Testing a 2-RDM bound against second-order perturbation theory: one C=O bond and one lone pair of the molecule CC(N)=C=O with its C4–O bond stretched to 1.40 Å

The molecule C₃H₅NO (SMILES CC(N)=C=O, with its heavy atoms numbered from the left), with its C4–O bond stretched from 1.18 to 1.40 Å. We keep 6 electrons in 5 localized RHF/6-31G orbitals, and freeze the other 32. Filled in the mean field: 1 = σ(C4–O), 2 = π(C4–O), 3 = p(O). Empty: 4 = π*(C4–O), 5 = σ*(C4–O).

H = Σ h_pq E_pq + ½ Σ (pq|rs)(E_pq E_rs − δ_qr E_ps), where E_pq = a_p†a_q + b_p†b_q, and a and b annihilate up and down electrons. Our bounds are for this finite model, defined by these rounded integrals, with h_pq = h_qp, (pq|rs) = (qp|rs) = (rs|pq) and all others zero. All energies are in millihartree.
h11 = −3938, h22 = −3297, h33 = −3497, h44 = −2510, h55 = −2992, h13 = 2, h14 = 1, h15 = 543, h24 = 508, h35 = −1, h45 = −4
(11|11) = 758, (11|22) = 567, (11|33) = 584, (11|44) = 533, (11|55) = 707, (22|22) = 589, (22|33) = 589, (22|44) = 468, (22|55) = 572, (33|33) = 737, (33|44) = 428, (33|55) = 601, (44|44) = 551, (44|55) = 534, (55|55) = 708
(12|12) = 53, (13|13) = 44, (14|14) = 32, (15|15) = 191, (23|23) = 28, (24|24) = 138, (25|25) = 29, (34|34) = 10, (35|35) = 30, (45|45) = 41
(11|13) = −1, (11|14) = −1, (11|15) = −43, (11|24) = −38, (22|15) = −104, (22|24) = −121, (33|15) = −165, (33|24) = −158, (33|35) = 1, (44|12) = 1, (44|14) = 1, (44|15) = 42, (44|24) = 36, (55|13) = −1, (55|14) = −1, (55|15) = −69, (55|24) = −59
(12|14) = 10, (12|25) = −10, (12|45) = 40, (13|35) = −27, (14|25) = 25, (14|45) = 21, (15|24) = 128, (15|35) = −1, (23|34) = −16, (25|45) = 1

To see why a bound on the energy E of the lowest singlet is loose, we weaken the correlation. Let F = Σ ε_p n_p, where ε is the diagonal of the Fock matrix, and replace H by F + λ(H − F). Does the bound get the energy right to second order in λ, and which conditions make it do so? The variational 2-RDM (two-electron reduced density matrix) lower bound, or bootstrap, is a semidefinite program. Its unknowns are the one- and two-body moments (expectation values), and it minimizes ⟨H⟩ under conditions that the true state meets. The moments that it finds, the minimizer, need not be those of any state. They can be taken real, and averaged over spin rotations. We start with the sum rules ⟨N⟩ = 6, ⟨E_pq N⟩ = 6⟨E_pq⟩ and ⟨S²⟩ = 0, and with ⟨O†O⟩ ≥ 0 for every O that removes two electrons (the P condition), adds two (Q) or moves one (G). At each step we try further conditions, shortlist them by their results, and from that list keep the cheapest that gains at least half as much as the best, as λ → 0 when we aim at weak coupling and otherwise at λ = 1.

For orbital 1, say, α1 = a1†a1, β1 = b1†b1, α1′ = 1 − α1, n1 = E11, m1 = 2 − n1, S1 is its spin, and z1 and s1 project on zero and single occupation. A configuration lists the number of electrons in each orbital. The upper bound comes from a trial state, here the lowest singlet eigenvector, at −12742.140. Its main configurations, with their weights rounded down, are 22200 93.3%, 20220 2.6%, 11211 1.7%, 21210 1.2%, 02202 0.61%, 10221 0.07%. Numbers are computed in floating point unless they are called proved. Proved bounds are rounded outwards. Unproved energies and gains can be off by 1 in their last digit, as we round them so that they add up. Working uses the printed numbers, an expectation value given without working uses the unrounded moments, and a 0 may be a small number rounded.

The ε_p = h_pp + Σ_i [2(pp|ii) − (pi|pi)], summed over filled i, are −975, −477, −486, 168 and 518. The mean-field determinant has ⟨H⟩ = −12670.
Second-order perturbation theory lowers the energy by λ² times the sum over excitations of a squared matrix element divided by the rise in F. That is 4(25² − 25·128 + 128²)/2138 ≈ 25.84 for 12→45, 138²/1290 ≈ 14.76 for 22→44, 191²/2986 ≈ 12.22 for 11→55, 30²/2008 ≈ 0.45 for 33→55, 32²/2286 ≈ 0.45 for 11→44, 29²/1990 ≈ 0.42 for 22→55, 10²/1308 ≈ 0.08 for 33→44 and 0.01 for the rest, which add up to 54.23.

At λ = 1, ½ and ¼, the lowest singlet's energy less the determinant's, divided by λ², is −72.140, −60.155 and −56.713. The gaps that P, Q and G leave, divided by λ², are 2.687, 0.719 and 0.386. Their limit as λ → 0 comes from another semidefinite program, for the first- and second-order changes in the moments, and is 0.289. It isn't zero, so P, Q and G get even the second-order energy wrong.

Step 1. We aim at weak coupling, and look at λ = ¼, with the lowest eigenvector there as the trial state. We show a few of the moments, rounded, in units of 10⁻⁶. We mostly pick ones that differ a lot from the trial state's, or that a test below depends on.
moment | meaning | trial state | minimizer
m1m2 | holes in σ(C4–O) times holes in π(C4–O) | 814 | 1134
n4n5 | electrons in π*(C4–O) times electrons in σ*(C4–O) | 814 | 1193
S1·S2 | spin correlation of σ(C4–O) and π(C4–O) | −165 | −88
S4·S5 | spin correlation of π*(C4–O) and σ*(C4–O) | −165 | −90
E41² | a pair from σ(C4–O) to π*(C4–O) | −7525 | −12793
E51E42 | electrons from σ(C4–O) to σ*(C4–O) and from π(C4–O) to π*(C4–O) | −55445 | −56578
E52E14 | electrons from π(C4–O) to σ*(C4–O) and from π*(C4–O) to σ(C4–O) | −134 | −392
Against the trial state, the minimizer changes the terms of H that move no electrons by +0.031. Among the others, it saves most on moving two electrons from σ(C4–O) and π(C4–O) to π*(C4–O) and σ*(C4–O) (−0.059), then a pair from σ(C4–O) to π*(C4–O) (−0.042).
With K = n4 + n5 electrons excited, ⟨K(K − 1)⟩/⟨K⟩ would be 1 for double excitations alone. It is 1.00 in the trial state and 1.24 in the minimizer, whose excitations come in larger bunches.

To leading order, a double excitation's probability is the square of its amplitude, the moment that moves two electrons from given filled to given empty spin orbitals. So the sum of those squares, divided by half the number of excited electrons, should be at most 1 to that order. It is 0.993 in the trial state and 0.995 in the minimizer.

To find the numbered tests, we scan thousands of simple inequalities at the minimizer, and pick a few that it breaks, favouring short ones with a large estimated gain.

Erdahl's T2 condition is ⟨O†O + OO†⟩ ≥ 0 for any sum O of products of a creator followed by two annihilators. The three-body terms cancel.
(1) This tests the amplitude for moving two electrons from σ(C4–O) and π*(C4–O) to π(C4–O) and σ*(C4–O) with the T2 operators u = b2†a1a2, v = b5†a2a4 and w = b4†a2a5, writing (u,v) for ⟨u†v + vu†⟩.
(u,u) = ⟨α1α2β2′ + α1′α2′β2⟩ = ⟨½ m2 − z2 + ⅔ S1·S2⟩ = ½(2458) − 882 + ⅔(−88) ≈ 288
(v,v) = ⟨α2α4β5′ + α2′α4′β5⟩ = ⟨½ n4 − ¼ m2n4 + ¼ m2n5 − ¼ n4n5 + ⅓ S2·S4 + ⅓ S2·S5 + ⅓ S4·S5⟩ = ½(2489) − ¼(4229) + ¼(1128) − ¼(1193) + ⅓(−514) + ⅓(82) + ⅓(−90) = −3, which is already impossible
(w,w) = ⟨α2β4′α5 + α2′β4α5′⟩ = ⟨½ n5 + ¼ m2n4 − ¼ m2n5 − ¼ n4n5 + ⅓ S2·S4 + ⅓ S2·S5 + ⅓ S4·S5⟩ = ½(1452) + ¼(4229) − ¼(1128) − ¼(1193) + ⅓(−514) + ⅓(82) + ⅓(−90) = 1029
(u,v) = ⟨a1†b5†b2a4⟩ = ⟨⅙ E12E54 + ⅓ E52E14⟩ = ⅙(−394) + ⅓(−392) ≈ −196
(u,w) = ⟨a5†b2†b4a1⟩ = ⟨⅙ E21E54 + ⅓ E51E24⟩ = ⅙(−1444) + ⅓(2497) ≈ 592
(v,w) = ⟨−a5†b5†b4a4⟩ = ⟨−½ E54²⟩ = −½(422) = −211
For O = 2u + 2v − w, (O,O) = 4(288) + 4(−3) + 1029 + 8(−196) − 4(592) − 4(−211) = −923, which is impossible. The trial state gives 247.

T1 is like T2, but for products of three annihilators. T2′ extends T2 by letting each of its two squares add its own single annihilators, on any of the same orbitals, to O. Braces limit O to some orbitals. Three sets in braces give the orbitals for each of O's three factors. Doublet or quartet limits O to that spin. We can ask that a few orbitals have a positive reduced density matrix, with only the electron numbers and spins that the other orbitals can complete. Its higher moments are new unknowns, shared with any other condition on those orbitals.
A condition's cost is its number of Lagrange multipliers: one for an equation or inequality, and r(r + 1)/2 for each spin block with r rows, which makes 1000 for P, Q and G.
Several candidates are chosen in advance, with each factor on all the filled or all the empty orbitals. They include two blocks of T2′ that we already expect, together, to get the second order right. To search for good orbitals for another condition, we estimate the gains of many choices at the λ that we look at, solve with up to three of the most promising, and list the best at that λ. Other candidates may just take the orbitals of a numbered test. In all we solve with 18 conditions, and list 12.
condition | cost | gap/λ² at 1 | at ½ | at ¼ | as λ → 0
quartet T1 | 55 | 2.687 | 0.719 | 0.386 | 0.289
T1 on {1,2,3}{4,5}{4,5} | 84 | 2.493 | 0.584 | 0.256 | 0.185
density matrix of {1,4,5} | 91 | 2.173 | 0.491 | 0.149 | 0.051
quartet T2 on {2,4,5}†{1,4,5}{2,4,5} | 171 | 1.296 | 0.254 | 0.065 | 0.012
T1 on {1,2,3}{1,2,3}{4,5} | 192 | 2.597 | 0.629 | 0.260 | 0.164
T2 on {4,5}†{1,2,3}{1,2,3} | 192 | 2.687 | 0.719 | 0.386 | 0.289
T2 on {2,4,5}†{2}{1,4,5} | 216 | 2.288 | 0.580 | 0.259 | 0.149
T2′ on {1,2,3}†{4,5}{4,5} | 259 | 2.665 | 0.663 | 0.294 | 0.183
quartet T2 on {1,2,4,5} | 300 | 0.983 | 0.197 | 0.047 | 0.000
T2′ on {4,5}†{1,2}{4,5} | 336 | 2.347 | 0.536 | 0.198 | 0.108
T2′ on {4,5}†{1,2,3}{1,2,3} | 427 | 2.649 | 0.637 | 0.281 | 0.157
T2′ on {1,2,3}†{4,5}{4,5} plus T2′ on {4,5}†{1,2,3}{1,2,3} | 686 | 2.647 | 0.602 | 0.190 | 0.000
The cheapest that gets the second order right, to these digits, is quartet T2 on {1,2,4,5}. We keep the density matrix of {1,4,5}.

Step 2. We aim at weak coupling, and look at λ = ¼, with the lowest eigenvector there as the trial state.
moment | meaning | trial state | minimizer
m3n4 | holes in p(O) times electrons in π*(C4–O) | 14 | 48
n4n5 | electrons in π*(C4–O) times electrons in σ*(C4–O) | 814 | 911
S2·S3 | spin correlation of π(C4–O) and p(O) | 0 | 6
S3·S5 | spin correlation of p(O) and σ*(C4–O) | 0 | −5
E51E42 | electrons from σ(C4–O) to σ*(C4–O) and from π(C4–O) to π*(C4–O) | −55445 | −56254

The ratio of squared amplitudes to excited pairs is now 0.994.

(2) W = S3·S5 − S2·S3 vanishes unless p(O) has an unpaired electron. If only orbital 5 has one too, W ≥ −¾, and if only 2 has, W ≥ −¼. If both have, W is 0 in the quartet and ±½√3 in the doublets. So, rounding down, W ≥ −⅞ s3.
⟨⅞ s3 + S3·S5 − S2·S3⟩ = ⅞(0) + (−5) − 6 = −11, which is impossible. The trial state gives 0.

(3) An odd number of electrons in π(C4–O) leaves a net spin. With Y = m2 − 1 and T = S2 − 2 S3, Y + 2Tz is odd, so its square is at least 1, and averaging over rotations gives 3Y² + 4T² ≥ 3.
⟨Y²⟩ = ⟨1 − m2 + 2 z2⟩ = 1000000 − 2454 + 2(812) = 999170
⟨T²⟩ = ⟨¾ s2 + 3 s3 − 4 S2·S3⟩ = ¾(830) + 3(0) − 4(6) = 598.5
⟨3Y² + 4T² − 3⟩ = 3(999170) + 4(598.5) − 3000000 = −96, which is impossible. The trial state gives 0.3.

We solve with 17 conditions, and list 10.
condition | cost | gap/λ² at 1 | at ½ | at ¼ | as λ → 0
density matrix of {2,3} | 15 | 2.167 | 0.474 | 0.136 | 0.040
(2) for every choice of orbitals | 60 | 2.148 | 0.461 | 0.126 | 0.032
T1 on {1,2,3}{4,5}{4,5} | 84 | 2.068 | 0.447 | 0.138 | 0.042
T1 on {1,2,4,5} | 220 | 1.224 | 0.294 | 0.100 | 0.036
T2′ on {1,2,3}†{4,5}{4,5} | 259 | 2.173 | 0.491 | 0.149 | 0.026
quartet T2 on {1,2,4,5} | 300 | 0.970 | 0.195 | 0.046 | 0.000
T2′ on {1,2}†{4,5}{2,4,5} | 321 | 1.591 | 0.344 | 0.098 | 0.024
density matrix of {1,2,4,5} | 475 | 0.034 | 0.004 | 0.001 | 0.000
T2′ on {1,2,3}†{4,5}{4,5} plus T2′ on {4,5}†{1,2,3}{1,2,3} | 686 | 2.169 | 0.450 | 0.129 | 0.000
T2 on {1,2,3}†{1,2,3}{4,5} | 837 | 1.886 | 0.363 | 0.091 | 0.008
The cheapest that gets the second order right, to these digits, is quartet T2 on {1,2,4,5}. We keep quartet T2 on {1,2,4,5}.

Step 3. We aim at full strength, and look at λ = 1. The unit is now 10⁻⁴.
moment | meaning | trial state | minimizer
m1 | holes in σ(C4–O) | 330 | 346
n5 | electrons in σ*(C4–O) | 344 | 360
S1·S5 | spin correlation of σ(C4–O) and σ*(C4–O) | −114 | −122
E51² | a pair from σ(C4–O) to σ*(C4–O) | −1609 | −1647
E51E42 | electrons from σ(C4–O) to σ*(C4–O) and from π(C4–O) to π*(C4–O) | −2339 | −2453
Against the trial state, the minimizer changes the terms of H that move no electrons by +2.44. Among the others, it saves most on moving two electrons from σ(C4–O) and π(C4–O) to π*(C4–O) and σ*(C4–O) (−2.49).

We solve with 11 conditions, and list 6.
condition | cost | gap/λ² at 1 | at ½ | at ¼ | as λ → 0
T1 on {1,2,3}{4,5}{4,5} | 84 | 0.970 | 0.195 | 0.046 | 0.000
T2′ on {1,2,3}†{4,5}{4,5} | 259 | 0.970 | 0.195 | 0.046 | 0.000
density matrix of {1,2,4,5} | 475 | 0.034 | 0.004 | 0.001 | 0.000
T2′ on {1,3,5} | 606 | 0.967 | 0.194 | 0.045 | 0.000
T2 on {1,2,3}†{1,2,3}{4,5} | 837 | 0.969 | 0.194 | 0.045 | 0.000
doublet T2 on {2,3,4}†{2,3,4}{1,2,3,4} | 1035 | 0.969 | 0.194 | 0.045 | 0.000
We keep the density matrix of {1,2,4,5}.

At λ = 1 the gap is now 0.034, and the error in the second-order energy has gone from 0.289 to 0.000. Leaving out each addition in turn would lose 0.000, 0.000 and 0.936 at λ = 1. For comparison, P, Q and G would leave 1.025 with all of T1 at a cost of 875, or 0.154 with all of T2′ at a cost of 10455.

For the conditions that we kept, the Lagrange multipliers write H as a constant plus terms with nonnegative expectation values (a sum-of-squares certificate, too long to print). Rounding them and the trial state, checking in exact arithmetic and rounding the result outwards proves −12742.174 ≤ E ≤ −12742.139.
Evaluating the certificate in the trial state shows where the remaining gap is, rounded so as to add up: 0.012 in P, 0.004 in Q, 0.006 in G and 0.012 in the density matrix of {1,2,4,5}. The other conditions have under 0.001 each.